Exactly solvable pieces for the SU(3) Heisenberg model on the pendant-spin square-kagome lattice, J = (1, 1, 1, 1)

SU(3) spins, each with three colours, sit on the infinite square-kagome lattice with one extra site hanging from every site. Its 2D cell has twelve sites (A1, A2, B1 to B4, C1, C2, D1 to D4), and B3(0,−1) is B3 shifted by (0,−1) cells. Each cell's 18 bonds form four symmetry classes:
class 1, J₁ = 1: A1–B1, A1–B2, A1–B3(0,−1), A1–B4(0,−1), A2–B1(−1,0), A2–B2, A2–B3(−1,0), A2–B4 (making a connected net)
class 2, J₂ = 1: B1–B2, B1–B3, B2–B4, B3–B4 (making squares)
class 3, J₃ = 1: A1–C2, A2–C1 (to the pendant sites, making dimers)
class 4, J₄ = 1: B1–D1, B2–D3, B3–D4, B4–D2 (to the pendant sites, making dimers)
H = Σ J Pᵢⱼ counts each bond once, and Pᵢⱼ swaps two sites' colours. Bound the ground-state energy per site, e.

Decimal bounds are rounded outwards (lower ones down, upper ones up). Gaps and percentages come from the printed numbers.

Let pₖ be the mean of ⟨P⟩ over class k. The classes have 2/3, 1/3, 1/6 and 1/3 bonds per site, so e = (2/3)p₁ + (1/3)p₂ + (1/6)p₃ + (1/3)p₄. An operator inequality on a small piece, averaged over its symmetry copies, constrains p₁, p₂, p₃ and p₄ in any state. Minimizing e under such constraints gives a lower bound. A piece's sites are numbered as listed. The sum C of all swaps within a set equals Σ (column − row) over the boxes of its Young diagram, which has at most three rows, and subsets' diagrams combine by the Littlewood–Richardson rule. Diagrams are given by row lengths, in the order of the C terms.

Single bonds allow −1 ≤ p₁, p₂, p₃, p₄ ≤ 1, so e ≥ −3/2, with the optimum p = (−1, −1, −1, −1).

Stars.
(a) On the five-arm star {A1, B1, B2, C2, B3(0,−1), B4(0,−1)}, P₁₂+P₁₃+P₁₄+P₁₅+P₁₆ = C(1…6) − C(2…6) has minimum −2, at [3,2,1] [3,2] (C = 0, 2) and [4,1,1] [4,1] (C = 3, 5), and next −1, for example at [2³] [2,2,1] (C = −3, −2). Its bonds 1–2, 1–3, 1–5, 1–6 (class 1) and 1–4 (class 3) give 4p₁ + p₃ ≥ −2, which the last optimum's −5 violates.
(b) The five-arm star {B1, A1, B2, B3, D1, A2(1,0)} has the levels of (a). Its bonds 1–2, 1–6 (class 1), 1–3, 1–4 (class 2) and 1–5 (class 4) give 2p₁ + 2p₂ + p₄ ≥ −2, which the last optimum's −5 violates.
By p₃ ≥ −1, p₄ ≥ −1, (a) and (b), e = (1/12)p₃ + (1/6)p₄ + (1/12)(4p₁ + p₃) + (1/6)(2p₁ + 2p₂ + p₄) ≥ −1/12 − 1/6 − 1/6 − 1/3 = −3/4, now at p = (−1/4, −1/4, −1, −1).

Simplices gain nothing, as p = (−1/4, −1/4, −1, −1) still satisfies the one inequality kept for these pieces: 2p₁ + p₂ ≥ −3, from equal weights on the triangle {A1, B1, B2}.

Complete multipartite pieces.
(c) On the square {B1, B4, B2, B3} (opposite corners first), P₁₃+P₁₄+P₂₃+P₂₄ = C(1…4) − C(3,4) − C(1,2) has minimum −2, at [2,1,1] [2] [1,1] (C = −2, 1, −1) and [2,2] [2] [2] (C = 0, 1, 1), up to swapping like groups of sites, and next 0, for example at [2,1,1] [1,1] [1,1] (C = −2, −1, −1). Its four bonds of class 2 give 4p₂ ≥ −2, which the last optimum's −1 satisfies.
They gain nothing, as p = (−1/4, −1/4, −1, −1) still satisfies the one inequality kept for these pieces.

Pieces with weighted inner bonds gain nothing, as p = (−1/4, −1/4, −1, −1) still satisfies all 14 inequalities kept for these pieces, which aren't listed here.

Trial states give upper bounds.
A group of n sites, antisymmetrized in n colours, has P = −1 inside. Between groups of n and m sites with s colours in common, ⟨P⟩ = s/(nm).
Colour {A1, C2} with 1,2, {A2, B2, B4} with 1,2,3, {B1, D1} with 1,3, {B3, D4} with 2,3, {C1} with 1, {D2} with 1 and {D3} with 1, and repeat in every cell. Then p₁ = (2 × (−1) + 2 × 1/4 + 4 × 1/3)/8 = −1/48, p₂ = (−1 + 1/4 + 2 × 1/3)/4 = −1/48, p₃ = (−1 + 1/3)/2 = −1/3 and p₄ = (2 × (−1) + 2 × 1/3)/4 = −1/3, so e ≤ −3/16 = −0.1875.
Random colours have e = 1/2, and the trial state gains 11/16 on that.

Each row keeps the pieces above it, except in the last column. Gaps run from the exact fractions above to the −3/16 of the trial state, relative to that gain.
pieces added | inequalities kept for these pieces (the strongest for each left side) | e ≥ | gap | e ≥ from these and single bonds
single bonds | 8 | −1.5000 | 191% | −1.5000
stars | 17 | −0.7500 | 82% | −0.7500
simplices | 1 | −0.7500 | 82% | −1.5000
complete multipartite pieces | 1 | −0.7500 | 82% | −1.3334
pieces with weighted inner bonds | 14 | −0.7500 | 82% | −1.5000
The last column also rests on:
  for complete multipartite pieces, e = (2/3)p₁ + (1/6)p₃ + (1/3)p₄ + (1/12)(4p₂) ≥ −2/3 − 1/6 − 1/3 − 1/6 = −4/3
Of the inequalities kept in all rows together, 29 aren't printed above, as no bound in the table needs them.

So −0.7500 ≤ e ≤ −0.1875. The trial state leaves slack 2/3 in p₃ ≥ −1, 2/3 in p₄ ≥ −1, 19/12 in (a) and 19/12 in (b). Multiplied by 1/12, 1/6, 1/12 and 1/6, that is 10%, 20%, 23% and 47% of the gap of 9/16. With e ≤ −3/16, single bonds and the lettered inequalities force −0.750 ≤ p₁ ≤ 0.719; p₂ ≥ −0.500; p₄ ≤ 0.938.

Varying J₄ alone needs no new inequality. The bound is then a broken line:
J₄ | optimal p | e ≥
0 to 1/2 | (−1/4, −1/2, −1, −1/2) | −1/2 − (1/6)J₄
1/2 to 2 | (−1/4, −1/4, −1, −1) | −5/12 − (1/3)J₄